Barta's bound for the XXZ model on a 9-site fragment of the face-centred cubic lattice

For 9 spins 1/2, H = Σ (−SᵢˣSⱼˣ − SᵢʸSⱼʸ + 0.5 SᵢᶻSⱼᶻ) over 16 bonds: 1–5, 1–6, 2–5, 2–7, 3–6, 3–8, 4–7, 4–8, 5–6, 5–7, 5–9, 6–8, 6–9, 7–8, 7–9, 8–9. Bound the lowest energy E with total Sᶻ = 1/2, and the step from E to the lowest energy with Sᶻ = 3/2.

Bounds are rounded outwards (lower ones down, upper ones up) unless marked “about”, and the stars' minima are rounded down. Errors and the step's range come from the printed bounds.

Every exchange element is −1/2, though the graph has odd loops, so E ≥ min Hψ/ψ for any ψ > 0 on the 126 configurations with 4 spins down. If a counts antiparallel bonds, ψ = 1 has Hψ/ψ = 2 − 0.75a. As a is at most 12 and averages 16×2×4×5/(9×8) = 80/9, −7 ≤ E ≤ −4.666.

Take ψ = tᵃ with t = 1.19. Exchanging an antiparallel bond's spins adds −½t^(the change in a) to the diagonal energy. The worst configuration at each a:
a | configurations | down spins of the worst | Hψ/ψ
12 | 1 | {5,6,7,8} | −1 − ½(8t⁻¹ + 4t⁻³) ≥ −5.549
11 | 12 | {3,5,6,7} | −0.75 − ½(t + 1 + 6t⁻¹ + t⁻² + 2t⁻³) ≥ −5.313
10 | 36 | {4,5,6,9} | −0.5 − ½(4t + 2 + 4t⁻¹) ≥ −5.561
9 | 36 | {5,6,7,9} | −0.25 − ½(t³ + 4t + 2 + 2t⁻¹) ≥ −5.313
8 | 17 | {2,3,5,6} | −½(2t³ + 2t² + 2t + 2t⁻¹) ≥ −5.132
7 | 12 | {1,2,3,5} | 0.25 − ½(3t³ + t² + t + 1 + t⁻¹) ≥ −4.501
6 | 12 | {1,5,6,9} | 0.5 − ½(2t⁴ + 4t³) ≥ −4.876
So E ≥ −5.561. Raising t worsens the row a = 10, and lowering it a = 12. Numerically, those values of a hold 37% and 3.7% of the true state's weight.

For comparison, a star of d bonds with Sᶻ = m has its lowest level at −Δ/4 − ½√((d+1)²/4 + (Δ² − 1)m²) if |m| ≤ (d − 1)/2, where Δ = 0.5 is the zz coupling. Its polarized states, at Δd/4, lie higher. H is half the sum of the stars of 2, 4 and 5 bonds around every site, with the minima −0.125 − ½√(1.5² − 0.75×0.5²), −0.125 − ½√(2.5² − 0.75×0.5²) and −0.125 − 6/4, so E ≥ ½(−4×0.844 − 1.357 − 4×1.625) = −5.6165.

The eigenvector certifies −5.00270 ≤ E ≤ −5.00269. Barta's and Rayleigh's bounds, each optimized, with parameters counted after symmetry and errors relative to that upper end:
  tᵃ (1 parameter): −5.560 (11%) and −4.974 (0.57%)
  a factor per bond and site (5 parameters): −5.186 (3.7%) and −4.9954 (0.15%)
  + pairs at distance 2 (7 parameters): −5.116 (2.3%) and −5.0002 (0.050%)
  + all pairs (7 parameters): −5.116 (2.3%) and −5.0002 (0.050%)
Rayleigh's best t is about 1.241, and at its unrounded value Barta's bound is about −5.7.

With 3 spins down, such functions give [−4.537, −4.4981]. So by them alone the step lies between −4.537 + 5.0002 = 0.4632 and −4.4981 + 5.116 = 0.6179. That sector's eigenvector certifies [−4.49852, −4.49851], and the two eigenvectors narrow the difference to [0.50417, 0.50419].